Sharing out the kinetic energy in H₅⁴⁺ as a piece of the diamond lattice

Nuclei 1–5, each of charge 1, are fixed at (0,2,1), (1,1,0), (2,0,1), (3,1,2) and (4,2,1), in units of 1.5/√3. An electron in ℝ³, at distances r₁, …, r₅ from them, has H = −½Δ − 1/r₁ − … − 1/r₅ in atomic units. How well do fragments of fewer than 5 nuclei bound its ground energy E from below?

Bounds are rounded outwards (lower ones down, upper ones up). Gaps, and the percentages of them closed, come from the printed bounds.

The point group C₂ makes the sites within {1,5} and {2,4} equivalent. The distances are
site | to 1 | to 2 | to 3 | to 4 | to 5
1 | 0 | 1.5 | 2.45 | 2.87 | 3.46
2 | 1.5 | 0 | 1.5 | 2.45 | 2.87
3 | 2.45 | 1.5 | 0 | 1.5 | 2.45

If H is an average of Hamiltonians with charges on fewer sites, E is at least the average of their ground energies, since H's ground state is a trial state for each of these fragments. If each fragment's weight is shared among its images under C₂, it's enough to match the total charges 2 on {1,5}, 2 on {2,4} and 1 on {3}. Single atoms do best with charge 5 each and the weights 2/5, 2/5 and 1/5, which gives E ≥ −12.5. For more sites, a search with linear programs picks weights, and charges in steps of 0.5. Pairs are certified in spheroidal coordinates, larger fragments by Birman–Schwinger.

With nearest-neighbour pairs:
−½Δ − 3/r₁ − 2/r₂ (sites 1.5 apart) ≥ −5.871, weight 2/3
−½Δ − 2/r₂ − 3/r₃ (sites 1.5 apart) ≥ −5.871, weight 1/3
The charges add up: (2/3)(3) = 2 on {1,5}; (2/3)(2) + (1/3)(2) = 2 on {2,4}; (1/3)(3) = 1 on {3}. So E ≥ −(2/3)(5.871) − (1/3)(5.871) ≥ −5.871.

With all pairs:
−½Δ − 2.5/r₁ − 2.5/r₃ (sites 2.45 apart) ≥ −4.214, weight 2/5
−½Δ − 2.5/r₁ − 2.5/r₄ (sites 2.87 apart) ≥ −4.026, weight 2/5
−½Δ − 2.5/r₂ − 2.5/r₄ (sites 2.45 apart) ≥ −4.214, weight 1/5
The charges add up: (2/5)(2.5) + (2/5)(2.5) = 2 on {1,5}; (2/5)(2.5) + (1/5)(5) = 2 on {2,4}; (2/5)(2.5) = 1 on {3}. So E ≥ −(2/5)(4.214) − (2/5)(4.026) − (1/5)(4.214) ≥ −4.139.

With triples:
−½Δ − 1.5/r₁ − 1.5/r₂ − 2/r₄ (sites 1.5, 2.87, 2.45 apart) ≥ −3.255, weight 4/11
−½Δ − 1.5/r₁ − 1.5/r₃ − 1.5/r₅ (sites 2.45, 3.46, 2.45 apart) ≥ −2.471, weight 4/11
−½Δ − 2/r₁ − 2/r₃ − 2/r₅ ≥ −3.722, weight 1/11
−½Δ − 2/r₂ − 1.5/r₃ − 2/r₄ (sites 1.5, 2.45, 1.5 apart) ≥ −4.209, weight 2/11
The charges add up: (4/11)(1.5) + (4/11)(3) + (1/11)(4) = 2 on {1,5}; (4/11)(3.5) + (2/11)(4) = 2 on {2,4}; (4/11)(1.5) + (1/11)(2) + (2/11)(1.5) = 1 on {3}. So E ≥ −(4/11)(3.255) − (4/11)(2.471) − (1/11)(3.722) − (2/11)(4.209) ≥ −3.186.

With quadruples:
−½Δ − 1.5/r₁ − 1/r₂ − 1/r₃ − 1.5/r₄ (sites 1.5, 2.45, 2.87, 1.5, 2.45, 1.5 apart) ≥ −3.081, weight 10/17
−½Δ − 1/r₁ − 1/r₂ − 1/r₃ − 1.5/r₅ (sites 1.5, 2.45, 3.46, 1.5, 2.87, 2.45 apart) ≥ −2.458, weight 4/17
−½Δ − 1.5/r₁ − 1/r₂ − 1.5/r₃ − 1.5/r₅ ≥ −3.272, weight 2/17
−½Δ − 1.5/r₁ − 1.5/r₂ − 1.5/r₄ − 1.5/r₅ (sites 1.5, 2.87, 3.46, 2.45, 2.87, 1.5 apart) ≥ −3.553, weight 1/17
The charges add up: (10/17)(1.5) + (4/17)(2.5) + (2/17)(3) + (1/17)(3) = 2 on {1,5}; (10/17)(2.5) + (4/17)(1) + (2/17)(1) + (1/17)(3) = 2 on {2,4}; (10/17)(1) + (4/17)(1) + (2/17)(1.5) = 1 on {3}. So E ≥ −(10/17)(3.081) − (4/17)(2.458) − (2/17)(3.272) − (1/17)(3.553) ≥ −2.985.

All 5 nuclei together, with 11 Sturmian shells each, give −2.8423 ≤ E ≤ −2.8368 in 2.6 s. Gaps are measured from −2.8368.
fragments | site sets tried | lower | gap/(−E) | previous gap closed | added time
atoms | 3 | −12.5 | 341% | – | –
nearest-neighbour pairs | 2 | −5.871 | 107% | 69% | 0.2 s
all pairs | 6 | −4.139 | 46% | 57% | 0.2 s
triples | 6 | −3.186 | 12% | 73% | 17 s
quadruples | 3 | −2.985 | 5.2% | 58% | 18 s

By weight, the chosen pairs are 2.62 apart, against 2.26 over all 10 pairs. Searching again without one pair and its equivalents takes −4.139 to −4.432 for {1,3}, −4.284 for {2,4} and −4.143 for {1,4}. The pair bound lets each fragment choose its own state, with these uncertified moments:
state | ⟨−½Δ⟩ | ⟨1/r⟩ at 1,5 | ⟨1/r⟩ at 2,4 | ⟨1/r⟩ at 3
{1,3}, charges 2.5, 2.5 | 2.88 | 1.42 | – | 1.42
{1,4}, charges 2.5, 2.5 | 2.99 | 1.40 | 1.40 | –
{2,4}, charges 2.5, 2.5 | 2.88 | – | 1.42 | –
all 5 | 0.77 | 0.528 | 0.802 | 0.949
On average they pay 2.92 of kinetic energy for 7.06 of attraction, where the real state pays 0.77 for 3.6.

The nuclei repel by at least 4.876, so the −4.139 from all pairs, unlike the atoms' bound, puts this geometry above −0.5, the energy of hydrogen and 4 distant bare nuclei.